Ground-state bootstrap of a double well coupled to two harmonic modes

On the whole of ℝ³, with ħ = 1, H = ½(p_x² + p_y² + p_z²) + V and
  V = 0.25(x² − 3)² + 0.5(y − x)² + 0.25(z − y)².
Bound the ground energy E₀ on both sides.

Bounds, including derived ones, are rounded outwards (lower ones down, upper ones up). Widths, growth factors and percentages come from the printed numbers.

Expanded, V = 0.25x⁴ − x² − xy + 0.75y² − 0.5yz + 0.25z² + 2.25. The ground state is invariant under (x, y, z) → (−x, −y, −z). The partial derivatives of V are
  V_x = x³ − 2x − y
  V_y = −x + 1.5y − 0.5z
  V_z = −0.5y + 0.5z
Stationarity, ⟨[H, O]⟩ = 0, gives
  O = xp_x: ⟨p_x²⟩ = ⟨x⁴⟩ − 2⟨x²⟩ − ⟨xy⟩
  O = yp_y: ⟨p_y²⟩ = −⟨xy⟩ + 1.5⟨y²⟩ − 0.5⟨yz⟩
  O = zp_z: ⟨p_z²⟩ = −0.5⟨yz⟩ + 0.5⟨z²⟩
  O = xp_y − yp_x: −⟨x³y⟩ − ⟨x²⟩ + 3.5⟨xy⟩ − 0.5⟨xz⟩ + ⟨y²⟩ = 0
  O = xp_z − zp_x: −⟨x³z⟩ − 0.5⟨xy⟩ + 2.5⟨xz⟩ + ⟨yz⟩ = 0
So E₀ = ⟨ε⟩, with ε = 0.75x⁴ − 2x² − 2xy + 1.5y² − yz + 0.5z² + 2.25.

Every state has ⟨O†O⟩ ≥ 0, and the ground state also has ⟨O†[H, O]⟩ ≥ 0, as O cannot lower its energy. For O = ∂_x + W, with a polynomial W, these are ⟨P⟩ ≥ 0 and ⟨N⟩ ≥ 0, where
  P = xV_x + W² − W_x, N = ½V_xx − 2WV_x + 0.5|∇W|², and likewise in the other variables.

From below:
  O = ∂_x + 0.8x − 0.58y − 0.15z: P₁ = x⁴ − 1.36x² − 1.928xy − 0.24xz + 0.3364y² + 0.174yz + 0.0225z² − 0.8
  O = ∂_y − 0.58x + y − 0.37z: P₂ = 0.3364x² − 2.16xy + 0.4292xz + 2.5y² − 1.24yz + 0.1369z² − 1
  O = ∂_z − 0.15x − 0.37y + 0.58z: P₃ = 0.0225x² + 0.111xy − 0.174xz + 0.1369y² − 0.9292yz + 0.8364z² − 0.58
  ε − 0.5P₁ − 0.5P₂ − 0.5P₃ = 0.25x⁴ − 1.49945x² − 0.0115xy − 0.0076xz + 0.01335y² − 0.0024yz + 0.0021z² + 3.44
This equals 1.1 + Σ vᵀGv, where the positive pivots of G's Gaussian elimination show that it is a sum of squares:
  v = (x², 1), G = [0.25, −0.756725; −0.756725, 2.34], pivots ≈ 0.25, 0.049
  v = (z, y, x), G = [0.0021, −0.0012, −0.0038; −0.0012, 0.01335, −0.00575; −0.0038, −0.00575, 0.014], pivots ≈ 0.0021, 0.013, 0.0022
Hence E₀ ≥ 1.1.

Give weight 1 to x and weight 2 to y, z and each momentum. Both conditions, for all O up to a total weight, and stationarity, for products of two such O, form a semidefinite program in the moments. Its least and greatest ⟨H⟩ bound E₀, and its duals are checked exactly. The width between the bounds is relative to the zero-point energy, E₀ − min V ≈ 2.12.

constraints | free moments | lower | upper | width | seconds
⟨V⟩ with position moments only | 7 | 0 | none | — | 0.01
weight 2, without ⟨O†[H, O]⟩ ≥ 0 | 6 | 1.18 | none | — | 0.02
weight 2 (8 operators) | 6 | 1.18 | 2.74 | 0.74 | 0.03
weight 3 (14 operators) | 15 | 1.98 | 2.74 | 0.36 | 0.06
weight 4 (35 operators) | 31 | 2.1222 | 2.142 | 0.0093 | 0.3
weight 5 (56 operators) | 69 | 2.12466 | 2.1311 | 0.0030 | 1
weight 6 (112 operators) | 107 | 2.12485803 | 2.12485839 | 1.7×10⁻⁷ | 14

Trial states give E₀ ≤ 2.211 (Hartree product) and E₀ ≤ 2.12485842 (34 oscillator states a variable). The bootstrap's upper bound passes the first at weight 4.

With constraints left out at weight 5, each bound's distance from the opposite end of the best interval, [2.12485803, 2.12485839], grows by the factor in brackets:

restriction | lower | upper
no product of two momenta | 2.1176 (×37) | 2.202 (×12)
⟨O†O⟩ only without momenta | 2.1227 (×11) | 2.1346 (×1.6)
⟨O†[H, O]⟩ ≥ 0 only to weight 4, stationarity kept | 2.1222 (×13) | 2.142 (×2.7)
⟨O†O⟩ only to weight 4 | 2.12396 (×4.5) | 2.1318 (×1.1)
no O of weight 5 acts on y | 2.1238 (×5.3) | 2.1321 (×1.2)

The same constraints bound other means. The further columns are uncertified.

mean of | certified at weight 5 | a loose optimum at weight 2, without ⟨O†[H, O]⟩ ≥ 0 | Hartree product state
x² | [2.487, 2.525] | 3.01 | 2.57
y² | [2.706, 2.782] | 2.96 | 2.75
z² | [3.03, 3.14] | 3.17 | 3.05
xy | [2.292, 2.351] | 2.64 | 2.34
yz | [2.406, 2.495] | 2.59 | 2.34
xz | [2.239, 2.316] | 2.49 | 2.34
x⁴ | [8.34, 8.52] | 9.07 | 8.64
p_x² | [1.081, 1.114] | 0.40 | 1.15

The variance of z is at least 3.03, so the dipole sum rule makes its polarizability at least 4 × 3.03² ≥ 36.723. A Gaussian with variances 0.21, 0.41 and 0.71, centred at (1.5, 1.5, 1.5), gives E₀ ≤ 2.234, above the best upper bound by 5.1% of the zero-point energy. The harmonic approximation min V + ½Σω, with min V ≈ 0 and ω ≈ 0.519, 1.246, 2.679, gives 2.222, which is provably too high.